Weighted clusters for the spin-1/2 XXZ model on the doubled face-centred cubic lattice, J = (−1, −1), Δ = −4

Spins 1/2 sit on the infinite doubled face-centred cubic lattice (two copies, or layers, joined site by site). Its 3D cell has two sites (A1, A2), and A1(1,0,0) is A1 shifted by (1,0,0) cells. Each cell's 13 bonds form two symmetry classes:
class 1, J₁ = −1: A1–A1(1,0,0), A1–A1(0,1,0), A1–A1(0,0,1), A1–A1(1,−1,0), A1–A1(1,0,1), A1–A1(0,1,1), A2–A2(1,0,0), A2–A2(0,1,0), A2–A2(0,0,1), A2–A2(1,−1,0), A2–A2(1,0,1), A2–A2(0,1,1) (in a layer, making separate nets)
class 2, J₂ = −1: A1–A2 (rungs, making dimers)
H = Σ J (SˣᵢSˣⱼ + SʸᵢSʸⱼ + Δ SᶻᵢSᶻⱼ) counts each bond once, with Δ = −4 and ħ = 1. Bound the ground-state energy per site, e.

Bounds are rounded outwards (lower ones down, upper ones up). Unless stated otherwise, gaps and percentages come from the printed numbers.

Let t₁, t₂ be the means of ⟨SˣSˣ + SʸSʸ⟩ over each class and z₁, z₂ those of ⟨SᶻSᶻ⟩ over each class. Then e = −6t₁ − 0.5 t₂ + 24z₁ + 2z₂. One bond splits by its total Sᶻ, with levels −1.5, −0.5, 1. Term by term, e ≥ −(13/2) × 1.5 = −9.7500.

Any state bounds e from above. These repeat a unit along the given cell vectors, perhaps with commuting or disjoint gates on top, so that interval arithmetic can evaluate them on the infinite lattice.
optimized unit | repeated by | e ≤
four unentangled spins | (1,0,0) (1,−1,1) (0,1,1) | −2.5 + 10⁻⁶
four spins with 26 commuting gates exp(−iθSᶻSᶻ), one a bond, in local axes | (1,0,0) (1,−1,1) (0,1,1) | −2.5768
one 16-site cluster | (2,0,0) (1,0,2) (1,−2,0) | −2.5332
one 16-site cluster joined by four 4-site gates | (2,0,0) (1,0,2) (1,−2,0) | −2.5516

For Anderson's cluster bound, spread one cell's total couplings, −12 for t₁, −1 for t₂, 48 for z₁ and 4 for z₂, over the matching terms in a cluster, to make an operator W. Averaged over its symmetry copies, ⟨W⟩ = 2e in the ground state, so e ≥ λ/2 for its lowest eigenvalue λ. The weights can be tuned, and other terms added with weights that cancel over equivalent places, since neither changes that average. These are six of 41 clusters tried with tuned weights, each the best trade-off of bound and simplicity in its size range, except V, picked as a weaker contrast:
I, a class-1 tetrahedron with one of its 28 neighbours: A1, A1(1,0,0), A1(0,1,0), A1(0,0,−1), A2(1,0,0)
II, a class-1 bond with five of its 20 neighbours: A1, A1(1,0,0), A2, A1(0,1,0), A1(0,0,−1), A1(1,−1,0), A1(1,0,1)
III, a class-1 bond with seven of its 20 neighbours: A1, A1(1,0,0), A2, A1(0,1,0), A1(0,0,−1), A1(1,−1,0), A1(1,0,1), A1(0,1,1), A1(0,−1,−1)
IV, a class-1 bond with ten of its 20 neighbours: A1, A1(1,0,0), A2, A2(1,0,0), A1(0,1,0), A1(0,0,−1), A1(1,−1,0), A1(1,0,1), A1(0,1,1), A1(0,−1,−1), A1(1,1,1), A1(1,−1,−1)
V, a class-1 square with six of its 30 neighbours and two further sites: A1, A1(1,0,0), A1(1,1,1), A1(0,1,1), A1(0,1,0), A1(1,0,1), A2(0,1,0), A2(1,0,1), A2, A2(1,0,0), A2(0,1,1), A2(1,1,1)
VI, A1 with its 13 neighbours: A1, A2, A1(1,0,0), A1(−1,0,0), A1(0,1,0), A1(0,−1,0), A1(0,0,1), A1(0,0,−1), A1(1,−1,0), A1(−1,1,0), A1(1,0,1), A1(−1,0,−1), A1(0,1,1), A1(0,−1,−1)

The table has certified lower bounds on e, with the number of free weights in brackets. The gap is from a row's best bound to the best trial state's energy, relative to that energy's magnitude, 2.5768.
cluster | sites | bonds by class | equal weights | tuned weights | added pair terms | added four-site terms | gap | seconds
I | 5 | 6+1 | −4.1364 | −4.0539 (2) | none free | −4.0539 (3) | 57% | <0.1
II | 7 | 11+1 | −3.5637 | −3.2007 (6) | −3.1914 (8) | −3.1221 (37) | 21% | 0.5
III | 9 | 17+1 | −3.6438 | −3.0111 (10) | −2.9994 (18) | −2.9412 (179) | 14% | 6
IV | 12 | 26+2 | −3.4733 | −2.9424 (12) | −2.9189 (20) | not run | 13% | 3
V | 12 | 24+6 | −3.5111 | none free | none free | none free | 36% | 0.6
VI | 14 | 36+1 | −3.1448 | −2.7530 (2) | none free | not run | 6.8% | 5
On VI, tuned weights close 69% of the gap from −3.1448 and added pair terms none. The 9 sites of III beat the 12 of V by 0.5699.

Number the sites of IV from 1 to 12. Each row's terms share its weight evenly.
for | terms | equal weight | mean in a ground state of that W | tuned weight
t₁ | 1–2 | −6/13 | 0.155 | −0.35
t₁ | 1–5, 1–6, 1–7, 1–8, 2–5, 2–6, 2–7, 2–8 | −48/13 | 0.155 | −7.05
t₁ | 1–9, 1–10, 2–11, 2–12 | −24/13 | 0.174 | −5.56
t₁ | 3–4 | −6/13 | 0.291 | 0
t₁ | 5–6, 7–8 | −12/13 | 0.295 | 0.69
t₁ | 5–9, 5–11, 6–10, 6–12, 7–10, 7–12, 8–9, 8–11 | −48/13 | 0.230 | 0.02
t₁ | 9–11, 10–12 | −12/13 | 0.212 | 0.25
t₂ | 1–3, 2–4 | −1 | 0.120 | −1
z₁ | 1–2 | 24/13 | −0.145 | 8.61
z₁ | 1–5, 1–6, 1–7, 1–8, 2–5, 2–6, 2–7, 2–8 | 192/13 | −0.017 | 28.16
z₁ | 1–9, 1–10, 2–11, 2–12 | 96/13 | −0.114 | 2.11
z₁ | 3–4 | 24/13 | −0.236 | −0.08
z₁ | 5–6, 7–8 | 48/13 | −0.142 | 5
z₁ | 5–9, 5–11, 6–10, 6–12, 7–10, 7–12, 8–9, 8–11 | 192/13 | −0.075 | 3.31
z₁ | 9–11, 10–12 | 48/13 | −0.080 | 0.89
z₂ | 1–3, 2–4 | 4 | −0.171 | 4
Equal weights let z₁ be −0.236 on 3–4 but −0.017 on the equivalent 1–5. Tuning gives these two terms the weights −0.080 and 3.5, and both means become −0.063 in a mixture of the tuned W's lowest states. For total Sᶻ = 0, 1, 2, 3, 4, W's lowest levels are −5.8848, −5.8852, −5.8837, −5.5909, −5.1287, and no other sector goes below the least of them. With these rounded weights, interval Cholesky factorization proves W ≥ −5.8852, so e ≥ −2.9426. The table's −2.9424 comes from a separate certificate, with the weights tuned to seven decimals.

That optimum still tells apart operators that the lattice makes equivalent. Added terms equalize the sets (a), (b) and (c) in turn, each the best of up to four tried, using five of the eight further free weights.
set | added terms | mean just before its turn | weight
(a) | SˣSˣ + SʸSʸ on 1–4, 2–3 | 0.085 | −1.43
(a) | SˣSˣ + SʸSʸ on 3–5, 3–6, 3–7, 3–8, 4–5, 4–6, 4–7, 4–8 | 0.096 | 0.72
(a) | SˣSˣ + SʸSʸ on 3–9, 3–10, 4–11, 4–12 | 0.123 | 0.71
(b) | SˣSˣ + SʸSʸ on 1–11, 1–12, 2–9, 2–10 | 0.121 | 0.33
(b) | SˣSˣ + SʸSʸ on 5–8, 6–7 | 0.102 | −0.33
(c) | Sᶻ₁Sᶻ₄, Sᶻ₂Sᶻ₃ | 0.042 | −1.74
(c) | Sᶻ₃Sᶻ₅, Sᶻ₄Sᶻ₅, Sᶻ₃Sᶻ₆, Sᶻ₄Sᶻ₆, Sᶻ₃Sᶻ₇, Sᶻ₄Sᶻ₇, Sᶻ₃Sᶻ₈, Sᶻ₄Sᶻ₈ | 0.053 | 0.89
(c) | Sᶻ₃Sᶻ₉, Sᶻ₃Sᶻ₁₀, Sᶻ₄Sᶻ₁₁, Sᶻ₄Sᶻ₁₂ | 0.054 | 0.85
The 16 earlier weights are now −0.71, −6.61, −5.57, −0.18, 0.64, 0.34, 0.09, −1, 7.99, 29.48, 2.81, −0.7, 4.76, 2.98, 0.68, 4. With this rounding, W ≥ −5.8568, so e ≥ −2.9284, a gain of 0.0142. With unrounded weights, the three steps bring 53.8%, 8.6% and 37.6% of the gain. The table's −2.9189 comes from a separate certificate, with all 20 free weights tuned to seven decimals.

The best lower bound is the table's entry for VI with tuned weights, whose certificate isn't printed. So −2.7530 ≤ e ≤ −2.5768, which is 0.0768 to 0.2530 below the unentangled state's −2.5.
uncertified mean | optimum of cluster VI | best trial state | difference × coefficient in e
t₁ | 0.0995 | 0.0239 | 0.4536
t₂ | 0.0953 | 0.0298 | 0.0328
z₁ | −0.0712 | −0.0807 | −0.2280
z₂ | −0.1999 | −0.2408 | −0.0818
The last column adds up to 0.1766, which differs from cluster VI's gap of 0.1762 owing to rounding.

Retuning cluster IV, without added terms, at other values of Δ gives these bounds, beside its uncertified means:
Δ | e ≥ | t₁ | t₂ | z₁ | z₂
−7 | −4.5537 | 0.07 | 0.06 | −0.08 | −0.23
−6 | −3.9755 | 0.09 | 0.07 | −0.08 | −0.21
−5 | −3.4287 | 0.13 | 0.10 | −0.07 | −0.19
−3 | −2.5445 | 0.23 | 0.18 | −0.05 | −0.08
−2 | −2.2355 | 0.26 | 0.22 | −0.04 | −0.04
0 | −1.7920 | 0.28 | 0.27 | −0.03 | −0.02
Used as a trial state at another Δ, the original ground state has energy e + (−6z₁ − 0.5 z₂)(Δ + 4), which can't be below that row's bound. Since e ≤ −2.5768, Δ = 0 gives 6z₁ + 0.5 z₂ ≤ (−1.7920 + 2.5768)/(−4) ≤ −0.196 and Δ = −7 gives 6z₁ + 0.5 z₂ ≥ (−4.5537 + 2.5768)/3 ≥ −0.659.